Moment hierarchy for the spin-5/2 Heisenberg model on a modulated body-centred cubic lattice, J = (1, 0.3, 0.8, 1)

Spins 5/2 sit on an infinite body-centred cubic lattice with a periodic pattern of couplings. Its 3D cell has two sites (A1, A2), and A2(1,1,0) is A2 shifted by (1,1,0) cells. Each cell's eight bonds form four symmetry classes:
class 1, J₁ = 1: A1–A2, A1–A2(1,1,0) (making chains)
class 2, J₂ = 0.3: A1–A1(1,0,0), A2–A2(0,1,0) (making chains)
class 3, J₃ = 0.8: A1–A2(0,0,1), A1–A2(1,1,1) (making chains)
class 4, J₄ = 1: A1–A1(0,1,0), A2–A2(1,0,0) (making chains)
H = Σ J Sᵢ·Sⱼ counts each bond once, with ħ = 1. Bound the ground-state energy per site, e.

Bounds and proved ranges are rounded outwards (lower ends down, upper ends up). Gaps and percentages come from the printed numbers.

Let c₁, c₂, c₃, c₄ be the means of ⟨S·S⟩ over each class. Then e = c₁ + 0.3 c₂ + 0.8 c₃ + c₄. Squares give a first bound. Their four-spin terms cancel by S×S = iS, and an unbonded pair is given its extreme S·S.
Let S be A1's spin, and L₁ the sum over A2, A2(1,1,0), L₂ the sum over A1(1,0,0), A1(−1,0,0), L₃ the sum over A2(0,0,1), A2(1,1,1) and L₄ the sum over A1(0,1,0), A1(0,−1,0). For U = −16.3 S − 2.5 L₁ − 0.7 L₂ − 2L₃ − 2.5 L₄ + iS×(L₁ + 0.3 L₂ + 0.8 L₃ + L₄) and V = 40.8 + S·(L₁ + 0.3 L₂ + 0.8 L₃ + L₄),
  0 ≤ U†·U + V² = 3989.4275 + 189.7 S·L₁ + 56.57 S·L₂ + 152.72 S·L₃ + 189.7 S·L₄ + 15L₁² + 8.75 L₁·L₂ + 24L₁·L₃ + 30L₁·L₄ + 1.2775 L₂² + 7L₂·L₃ + 8.75 L₂·L₄ + 9.6 L₃² + 24L₃·L₄ + 15L₄².
On average S·L₁ = 2c₁, S·L₂ = 2c₂, S·L₃ = 2c₃, S·L₄ = 2c₄, L₁² ≤ 30, L₁·L₂ ≤ 25, L₁·L₃ ≤ 25, L₁·L₄ ≤ 25, L₂² ≤ 30, L₂·L₃ ≤ 25, L₂·L₄ ≤ 25, L₃² ≤ 30, L₃·L₄ ≤ 25 and L₄² ≤ 30, so 379.4 c₁ + 113.14 c₂ + 305.44 c₃ + 379.4 c₄ ≥ −7778.2525.
Multiplying by 0.002619 gives e ≥ −20.37125 + R, with the remainder R = 0.00636 c₁ + 0.00369 c₂ + 0.00006 c₃ + 0.00636 c₄ (rounded away from zero). Since c₁ ≥ −35/4, c₂ ≥ −35/4, c₃ ≥ −35/4 and c₄ ≥ −35/4, R ≥ −0.14412. So e ≥ −20.5154.

Any state bounds e from above. These repeat a unit along the given cell vectors, perhaps with commuting or disjoint gates on top, so that interval arithmetic can evaluate them on the infinite lattice.
optimized unit | repeated by | e ≤
four unentangled spins | (1,1,0) (1,−1,0) (0,0,1) | −19.375 + 10⁻⁶
four spins with 16 commuting gates exp(−iθSᶻSᶻ), one a bond, in local axes | (1,1,0) (1,−1,0) (0,0,1) | −19.9340
two 4-site clusters | (2,2,0) (1,−1,0) (0,0,1) | −19.5878
two 4-site clusters joined by four 2-site gates | (2,0,0) (0,2,0) (0,0,1) | −19.6985

The matrix ⟨P†Q⟩ over any list of operators is positive semidefinite in every state. A ground state averaged over symmetries keeps its energy, so entries can be equated under translations and 4 point operations, and many vanish or coincide by spin symmetries and time reversal. Optimizing over the remaining entries, or moments, is a semidefinite program, whose dual certificate is verified in interval arithmetic. The list is centred on A1, with 1 included, and reach is the sum of an operator's sites' distances from the centre, in bonds. For example, with A1, A2, A1(1,0,0) as sites 0 to 2, the matrix's real part, summed over components, includes
P \ Q | S₀ | S₁ | S₂ | iS₀×S₁ | iS₀×S₂
S₀ | 35/4 | c₁ | c₂ | −c₁ | −c₂
S₁ | c₁ | 35/4 | ⟨S₁·S₂⟩ | c₁ | 0
S₂ | c₂ | ⟨S₁·S₂⟩ | 35/4 | 0 | c₂
iS₀×S₁ | −c₁ | c₁ | 0 | 1225/16 − c₁ − ⟨(S₀·S₁)²⟩ | (35/4)⟨S₁·S₂⟩ − Re⟨(S₀·S₁)(S₀·S₂)⟩
iS₀×S₂ | −c₂ | 0 | c₂ | (35/4)⟨S₁·S₂⟩ − Re⟨(S₀·S₁)(S₀·S₂)⟩ | 1225/16 − c₂ − ⟨(S₀·S₂)²⟩

rung | operators added (how many) | moments | e ≥ | relative gap to −19.9340 | uncertified c₁, c₂, c₃, c₄ | seconds
1 | Sᵢ to reach 1 (9) | 14 | −27.1251 | 36% | −8.75, −8.75, −8.75, −8.75 | <0.1
2 | Sᵢ·Sⱼ on bonds to reach 3 (64) | 361 | −27.1251 | 36% | −8.75, −8.75, −8.75, −8.75 | <0.1
3 | Sᵢ×Sⱼ on bonds to reach 1 (8) | 361 | −21.1563 | 6.1% | −6.88, −6.44, −6.82, −6.89 | 0.1
4 | rank-2 SᵢSⱼ on bonds to reach 1 (8) | 361 | −21.1563 | 6.1% | −6.88, −6.44, −6.82, −6.89 | 0.2
5 | three-spin products to reach 2 (112) | 1325 | −20.4406 | 2.5% | −6.65, −6.25, −6.55, −6.68 | 2
6 | Sᵢ to reach 2 (35); products of spins two steps apart to reach 2 (162) | 2941 | −20.1505 | 1.1% | −6.56, −6.23, −6.46, −6.55 | 10
Rank 2 is the symmetric traceless part of the tensor product, and pairs two steps apart get all three products. Three-spin products live on connected triples, as Sᵢ(Sⱼ·Sₖ) and Sᵢ·(Sⱼ×Sₖ). The levels of a six-arm star require 2c₁ + 2c₂ + 2c₄ ≥ −40, but rungs 1, 2, 3 and 4 have −52.50, −52.50, −40.42 and −40.42. Rung 5 has −39.16. Here and below, a list inherits the bound of any list that it contains, where that is higher than its own solve gave.

Starting from rung 5's −20.4406, each group of operators is either dropped or extended by one shell, and the extensions' gains were used to choose rung 6:
operators | e ≥ if dropped | next reach (how many) | moments | e ≥ if extended
Sᵢ | −21.1032 | 2 (35) | 1955 | −20.4157
Sᵢ·Sⱼ on bonds | −20.6043 | 5 (216) | 2352 | −20.4300
Sᵢ×Sⱼ on bonds | −26.1500 | 3 (64) | 1773 | −20.4151
rank-2 SᵢSⱼ on bonds | −20.4406 | 3 (64) | 1773 | −20.4406
products of spins two steps apart | absent | 2 (162) | 2941 | −20.3445
three-spin products | −21.1563 | not run | – | –
Dropping Sᵢ×Sⱼ on bonds costs most, 5.7094 or 1127% of that rung's gap. Of the extensions that were run, that of products of spins two steps apart gains most, 0.0961 or 19% of that rung's gap.

Rung 6 raises the −20.5154 worked out above to −20.1505, with a separate certificate that isn't printed. So −20.1505 ≤ e ≤ −19.9340, which is 0.5590 to 0.7755 below the unentangled state's −19.375. Quantum Monte Carlo on 1200 sites at temperature 1/20 gives an uncertified −20.0182 ± 0.0037, 61% of the way from the lower bound to the upper. Minimizing and maximizing a mean under rung 5 and e ≤ −19.9340 bounds it too.
symmetry-averaged mean | rung 6, uncertified | best trial state | proved range
c₁ | −6.562 | −6.481 | −7.177 to −5.831
c₂ | −6.231 | −6.189 | −6.902 to −5.256
c₃ | −6.458 | −6.395 | not run
c₄ | −6.553 | −6.481 | −7.168 to −5.827
S·S on A1–A2(1,0,0) (2 steps) | 6.148 | not run | ≥ 5.266
S·S on A1–A1(1,1,0) (2 steps) | 6.136 | not run | ≥ 5.430
S·S on A1–A1(1,0,1) (3 steps) | −6.146 | not run | not run
S·S on A1–A1(0,1,1) (3 steps) | −6.166 | not run | not run
S·S on A1–A1(1,−1,1) (4 steps) | 6.154 | not run | not run

At other values of J₃, rung 5 and a state with commuting gates, its repeating unit and angles chosen afresh for each row, give these bounds, beside the rung's uncertified means:
J₃ | e ≥ | e ≤ | relative gap | c₁ | c₂ | c₃ | c₄ | S·S on A1–A2(1,0,0)
0.2 | −16.6295 | −16.1688 | 2.8% | −6.76 | −6.27 | −6.07 | −6.78 | 6.21
0.4 | −17.8666 | −17.4057 | 2.6% | −6.72 | −6.27 | −6.29 | −6.75 | 6.22
0.6 | −19.1410 | −18.6619 | 2.6% | −6.68 | −6.26 | −6.44 | −6.71 | 6.22
1 | −21.7583 | −21.2192 | 2.5% | −6.63 | −6.24 | −6.63 | −6.63 | 6.23
1.2 | −23.0916 | −22.5153 | 2.6% | −6.60 | −6.23 | −6.70 | −6.58 | 6.23
1.6 | −25.7997 | −25.1340 | 2.6% | −6.54 | −6.20 | −6.83 | −6.47 | 6.23